3-state Potts model on the breathing pyrochlore lattice, with J₁, J₂, J₃, J₄ and J₄′

The infinite breathing pyrochlore lattice has sites (0,0,0), (2,2,0), (2,0,2), (0,2,2), repeated with periods (5,5,0), (5,0,5) and (0,5,5), with metric R² = x² + y² + z². Each site has one of 3 colours s, and H = Σ J δ(sᵢ, sⱼ), counting each pair once, with couplings labelled by symmetry class.

class | R² | example | pairs per site
1 | 8 | (0,0,0) to (2,2,0) | 3/2
2 | 18 | (−3,−3,0) to (0,0,0) | 3/2
3 | 38 | (0,0,0) to (5,−3,2) | 6
4 | 50 | (0,0,0) to (−5,5,0) | 3
4′ | 50 | (0,0,0) to (5,5,0) | 3

Bound the ground-state energy per site, E₀, for (J₁, J₂, J₃, J₄, J₄′) = (4, 2, −2, 2, 1), (−4, −1, 1, 1, 1), (4, 3, 2, 1, 1) and (5, 1, 1, 1, 1).

With spatial averages P = ⟨δ(sᵢ, sⱼ)⟩, the energy per site is E = (3/2)J₁P₁ + (3/2)J₂P₂ + 6J₃P₃ + 3J₄P₄ + 3J₄′P₄′. An inequality that holds in every state of a small cluster can be averaged over all the cluster's symmetry images. That makes it a linear constraint on these moments in any configuration, periodic or not. Below, a, b, c, … are the values on a cluster's sites, in order, and brackets give the classes of their pairs. Each step adds a constraint that the last optimum violates, and minimizes E again. The steps were picked from a wider search, with the final certificate known.

For (4, 2, −2, 2, 1), E = 6P₁ + 3P₂ − 12P₃ + 6P₄ + 3P₄′. Term by term, E ≥ −12 at the moments (P₁, P₂, P₃, P₄, P₄′) = (0, 0, 1, 0, 0).
On the triangle a (5,2,−3), b (0,0,0), c (5,−3,2) [ab, bc in class 3; ac in 4], weights 1, −1, 1 give ⟨Σ N²⟩ = 3 − 4P₃ + 2P₄ ≥ 1, or L₁ = 1 − 2P₃ + P₄ ≥ 0. Here N is the total weight of the sites of one colour, and 3 integers with a given sum have the least Σ N² when as equal as possible. It was −1 at the last optimum; now linear programming gives E ≥ −6 at (0, 0, 1, 1, 0).
On the triangle a (−5,2,−3), b (−3,−3,0), c (0,0,0) [bc in 2; ab, ac in 3], weights −1, 1, 1 give ⟨Σ N²⟩ = 3 + 2P₂ − 4P₃ ≥ 1, or L₂ = 1 + P₂ − 2P₃ ≥ 0. It was −1, but (0, 0, 1/2, 0, 0) still reaches −6.
On the regular tetrahedron a (0,0,0), b (−5,5,0), c (−5,0,5), d (0,5,5) [ab, ac, bc in 4; ad, bd, cd in 4′], unit weights give ⟨Σ N²⟩ = 4 + 6P₄ + 6P₄′ ≥ 4+1+1, or L₃ = −1 + 3P₄ + 3P₄′ ≥ 0. It was −1; now E ≥ −5 at (0, 0, 1/2, 0, 1/3).
On the regular tetrahedron a (0,0,0), b (2,2,0), c (2,0,2), d (0,2,2) [all pairs in class 1], unit weights give ⟨Σ N²⟩ = 4 + 12P₁ ≥ 4+1+1, or L₄ = −1 + 6P₁ ≥ 0. It was −1; now E ≥ −4 at (1/6, 0, 1/2, 0, 1/3).
The certificate is E + 4 = 3L₁ + 3L₂ + L₃ + L₄, in which no term is negative. From above, a search of periodic cells suggests colour 1 at (2,5,−3), (0,0,0), (5,−3,2), (−3,2,5); colour 2 at (5,2,−3), (−3,−3,0), (2,0,2), (0,5,5); otherwise colour 3, with periods (10,0,0), (0,10,0), (0,0,10) (16-site cell). Per cell 4 of 24, 4 of 24, 56 of 96, 8 of 48 and 8 of 48 pairs are alike, and the moments are (1/6, 1/6, 7/12, 1/6, 1/6), so E₀ = −4.
Relative to the ordering energy (a uniformly random configuration’s energy minus this one’s), 2 + 4 = 6, the gap went 133%, 33%, 33%, 17%, 0, and dropping one constraint reopens it to 50% (L₁), 17% (L₂), 17% (L₃) or 17% (L₄). The simpler choice of colour 1 where 2x + z ≡ 0, 1, 7, 9 mod 15; colour 2 for 2, 4, 10, 11; otherwise colour 3 (12-site cell) has moments (1/6, 1/3, 1/3, 1/6, 1/6), so the certificate's nonzero terms are L₁ = 1/2 and L₂ = 2/3, and it lies 3·(1/2) + 3·(2/3) = 7/2 above the lower bound.

For (−4, −1, 1, 1, 1), E = −6P₁ − (3/2)P₂ + 6P₃ + 3P₄ + 3P₄′. With L₁ to L₄, E ≥ −13/2 at (1, 1, 0, 0, 1/3).
On (−3,−3,0), (0,0,0), (2,0,2) [bc in 1; ab in 2; ac in 3], weights 1, −1, 1 give ⟨Σ N²⟩ = 3 − 2P₁ − 2P₂ + 2P₃ ≥ 1, or L₅ = 1 − P₁ − P₂ + P₃ ≥ 0. It was −1; now E ≥ −5 at (1, 0, 0, 0, 1/3).
On the tetrahedron a (5,0,−5), b (2,5,−3), c (0,0,0), d (5,5,0) [bd in 2; ab, bc in 3; ac in 4; ad, cd in 4′], unit weights give ⟨Σ N²⟩ = 4 + 2P₂ + 4P₃ + 2P₄ + 4P₄′ ≥ 4+1+1, or L₆ = −1 + P₂ + 2P₃ + P₄ + 2P₄′ ≥ 0. It was −1/3; now E ≥ −9/2 at (1, 1/9, 1/9, 0, 1/3).
On (5,−5,0), (0,0,0), (2,0,2) [bc in 1; ac in 3; ab in 4], weights 1, 1, −1 give ⟨Σ N²⟩ = 3 − 2P₁ − 2P₃ + 2P₄ ≥ 1, or L₇ = 1 − P₁ − P₃ + P₄ ≥ 0. It was −1/9, but (1, 0, 0, 0, 1/2) still reaches −9/2.
On (−3,−3,0), (0,0,0), (2,2,0) [bc in 1; ab in 2; ac in 4′], weights 1, 1, −1 give ⟨Σ N²⟩ = 3 − 2P₁ + 2P₂ − 2P₄′ ≥ 1, or L₈ = 1 − P₁ + P₂ − P₄′ ≥ 0. It was −1/2; now E ≥ −17/4 at (1, 1/6, 1/6, 1/6, 1/6).
The certificate is E + 17/4 = (5/8)L₃ + (15/4)L₅ + (9/8)L₆ + (9/8)L₈ + (9/8)(1 − P₁). Take colour 1 where x − z ≡ 0, 2, 13 mod 15; colour 2 for 3, 5, 7; otherwise colour 3 (12-site cell). Per cell 18 of 18, 3 of 18, 12 of 72, 6 of 36 and 6 of 36 pairs are alike, which matches the optimum, so E₀ = −17/4.
Relative to the ordering energy, 3/2 + 17/4 = 23/4, the gap went 39%, 13%, 4.3%, 4.3%, 0, and dropping one constraint reopens it to 39% (L₅), 13% (L₆) or 4.3% (L₈). Dropping just L₃ costs nothing. For general couplings the multipliers are (10J₄ − J₂ − 4J₃ − 2J₄′)/8 on L₃, (12J₃ + 6J₄ − 3J₂ − 6J₄′)/4 on L₅, (3J₂ + 12J₃ − 6J₄ + 6J₄′)/8 on L₆, (3J₂ + 12J₃ + 18J₄ − 18J₄′)/8 on L₈ and (3J₂ + 30J₄′ − 12J₁ − 36J₃ − 30J₄)/8 on (1 − P₁). Varying J₄ alone, the proof holds for 1/2 ≤ J₄ ≤ 13/10.

For (4, 3, 2, 1, 1), E = 6P₁ + (9/2)P₂ + 12P₃ + 3P₄ + 3P₄′. With L₁ to L₈, E ≥ 5/2 at (1/6, 0, 0, 0, 1/2).
On the tetrahedron a (5,2,−3), b (0,0,0), c (5,5,0), d (2,0,2) [bd in 1; ac in 2; ab, ad, cd in 3; bc in 4′], unit weights give ⟨Σ N²⟩ = 4 + 2P₁ + 2P₂ + 6P₃ + 2P₄′ ≥ 4+1+1, or L₉ = −1 + P₁ + P₂ + 3P₃ + P₄′ ≥ 0. It was −1/3; now E ≥ 7/2 at (1/6, 0, 0, 0, 5/6).
On the tetrahedron a (5,0,−5), b (0,−3,−3), c (5,−5,0), d (0,0,0) [bd in 2; ab, bc in 3; ac, ad, cd in 4], unit weights give ⟨Σ N²⟩ = 4 + 2P₂ + 4P₃ + 6P₄ ≥ 4+1+1, or L₁₀ = −1 + P₂ + 2P₃ + 3P₄ ≥ 0. It was −1; now E ≥ 9/2 at (1/6, 0, 0, 1/3, 5/6).
On the tetrahedron a (−3,0,−3), b (0,0,0), c (2,2,0), d (−3,5,2) [bc in 1; ab in 2; ac, bd, cd in 3; ad in 4], unit weights give ⟨Σ N²⟩ = 4 + 2P₁ + 2P₂ + 6P₃ + 2P₄ ≥ 4+1+1, or L₁₁ = −1 + P₁ + P₂ + 3P₃ + P₄ ≥ 0. It was −1/2; now E ≥ 33/7 at (1/6, 0, 3/14, 4/21, 4/21).
On the tetrahedron a (−3,0,−3), b (−3,−3,0), c (0,0,0), d (0,2,2) [cd in 1; ab, ac, bc in 2; ad, bd in 3], unit weights give ⟨Σ N²⟩ = 4 + 2P₁ + 6P₂ + 4P₃ ≥ 4+1+1, or L₁₂ = −1 + P₁ + 3P₂ + 2P₃ ≥ 0. It was −17/42; now E ≥ 19/4 at (1/6, 1/6, 1/6, 1/6, 1/6).
On a (5,2,−3), b (0,0,0), c (5,5,0), d (2,0,2), e (0,2,2) [bd, be, de in 1; ac in 2; ab, ad, cd, ce in 3; ae, bc in 4′], unit weights give ⟨Σ N²⟩ = 5 + 6P₁ + 2P₂ + 8P₃ + 4P₄′ ≥ 4+4+1, or L₁₃ = −2 + 3P₁ + P₂ + 4P₃ + 2P₄′ ≥ 0. It was −1/3; now E ≥ 333/64 at (11/32, 5/32, 3/32, 7/32, 7/32).
On a (0,−3,−3), b (5,2,−3), c (0,0,0), d (2,2,0), e (5,−3,2) [cd in 1; ac, bd in 2; ad, bc, ce, de in 3; ab, ae, be in 4], unit weights give ⟨Σ N²⟩ = 5 + 2P₁ + 4P₂ + 8P₃ + 6P₄ ≥ 4+4+1, or L₁₄ = −2 + P₁ + 2P₂ + 4P₃ + 3P₄ ≥ 0. It was −5/16; now E ≥ 87/16 at (7/24, 5/24, 1/24, 3/8, 3/8).
On a (−3,0,−3), b (−3,−3,0), c (0,0,0), d (−5,−3,2), e (0,2,2) [bd, ce in 1; ab, ac, bc in 2; ad, ae, be, cd in 3; de in 4], unit weights give ⟨Σ N²⟩ = 5 + 4P₁ + 6P₂ + 8P₃ + 2P₄ ≥ 4+4+1, or L₁₅ = −2 + 2P₁ + 3P₂ + 4P₃ + P₄ ≥ 0. It was −1/4; now E ≥ 11/2 at (1/3, 1/3, 0, 1/3, 1/3).
The certificate is E − 11/2 = (1/4)L₉ + (11/8)L₁₃ + (7/8)L₁₄ + (3/8)L₁₅ + (3/4)P₃. Take colour 1 where z ≡ 0, 7 mod 15; colour 2 for 2, 10; otherwise colour 3 (12-site cell). Per cell 6 of 18, 6 of 18, 0 of 72, 12 of 36 and 12 of 36 pairs are alike, which matches the optimum, so E₀ = 11/2.
Relative to the ordering energy, 19/2 − 11/2 = 4, the gap went 75%, 50%, 25%, 20%, 19%, 7.4%, 1.6%, 0, and dropping one constraint reopens it to 0.63% (L₉), 13% (L₁₃), 4.7% (L₁₄) or 1.6% (L₁₅). For general couplings the multipliers are (5J₂ + 16J₄′ − 7J₁ − 2J₄)/4 on L₉, (7J₁ − 5J₂ + 2J₄ − 4J₄′)/8 on L₁₃, (10J₄ + 4J₄′ − J₁ − J₂)/8 on L₁₄, (3J₁ + 3J₂ − 6J₄ − 12J₄′)/8 on L₁₅ and (3J₁ − 9J₂ + 24J₃ − 6J₄ − 24J₄′)/4 on P₃. Varying J₂ alone, the proof holds for 14/5 ≤ J₂ ≤ 10/3.

For (5, 1, 1, 1, 1), E = (15/2)P₁ + (3/2)P₂ + 6P₃ + 3P₄ + 3P₄′. With L₁ to L₁₅, E ≥ 76/21 at (1/6, 107/126, 1/63, 5/126, 37/126).
On the tetrahedron a (0,0,0), b (5,5,0), c (2,0,2), d (0,2,2) [ac, ad, cd in 1; bc, bd in 3; ab in 4′], unit weights give ⟨Σ N²⟩ = 4 + 6P₁ + 4P₃ + 2P₄′ ≥ 4+1+1, or L₁₆ = −1 + 3P₁ + 2P₃ + P₄′ ≥ 0. It was −11/63; now E ≥ 19/5 at (1/6, 1/2, 2/15, 1/10, 7/30).
On the tetrahedron a (0,0,0), b (−5,5,0), c (0,2,2), d (−5,0,5) [ac in 1; bc, cd in 3; ab, ad, bd in 4], unit weights give ⟨Σ N²⟩ = 4 + 2P₁ + 4P₃ + 6P₄ ≥ 4+1+1, or L₁₇ = −1 + P₁ + 2P₃ + 3P₄ ≥ 0. It was −4/15; now E ≥ 51/13 at (1/6, 23/78, 8/39, 11/78, 5/26).
On a (0,0,0), b (−5,5,0), c (0,2,2), d (−3,5,2), e (−5,0,5) [ac, bd in 1; cd in 2; ad, bc, ce, de in 3; ab, ae, be in 4], unit weights give ⟨Σ N²⟩ = 5 + 4P₁ + 2P₂ + 8P₃ + 6P₄ ≥ 4+4+1, or L₁₈ = −2 + 2P₁ + P₂ + 4P₃ + 3P₄ ≥ 0. It was −5/39; now E ≥ 4 at (1/6, 1/6, 1/4, 1/6, 1/6).
On a (0,0,0), b (2,2,0), c (5,5,0), d (2,0,2), e (0,2,2), f (5,0,5), g (0,5,5) [ab, ad, ae, bd, be, de in 1; bc, df, eg in 2; bf, bg, cd, ce, dg, ef in 3; cf, cg, fg in 4; ac, af, ag in 4′], unit weights give ⟨Σ N²⟩ = 7 + 12P₁ + 6P₂ + 12P₃ + 6P₄ + 6P₄′ ≥ 9+4+4, or L₁₉ = −5 + 6P₁ + 3P₂ + 6P₃ + 3P₄ + 3P₄′ ≥ 0. It was −1; now E ≥ 17/4 at (1/6, 2/3, 1/6, 1/6, 1/6).
The certificate is E − 17/4 = (1/8)L₃ + (1/8)L₄ + (9/8)L₁₆ + (3/8)L₁₇ + (1/2)L₁₉. Take colour 1 at (0,2,−8), (0,5,−5), (−3,−3,0), (0,0,0), (5,−3,2), (2,0,2), (2,5,7), (2,2,10); colour 2 at (2,−3,−5), (0,−3,−3), (−3,0,−3), (0,2,2), (−3,5,2), (−3,2,5), (0,5,5), (0,0,10); otherwise colour 3, with periods (10,0,0), (0,10,0), (5,0,15) (24-site cell). Per cell 6 of 36, 24 of 36, 24 of 144, 12 of 72 and 12 of 72 pairs are alike, which matches the optimum, so E₀ = 17/4.
Relative to the ordering energy, 7 − 17/4 = 11/4, the gap went 23%, 16%, 12%, 9.1%, 0, and dropping one constraint reopens it to 3.0% (L₃), 4.5% (L₄), 5.5% (L₁₆), 2.3% (L₁₇) or 9.1% (L₁₉). As P₂ = 2/3 − (1/12)L₃ + (1/12)L₄ − (3/4)L₁₆ − (1/4)L₁₇ + (1/3)L₁₉, any configuration within ε of E₀ has 2/3 − (2/3)ε ≤ P₂ ≤ 2/3 + (2/3)ε.

The searches whose results were kept took 0.7 s.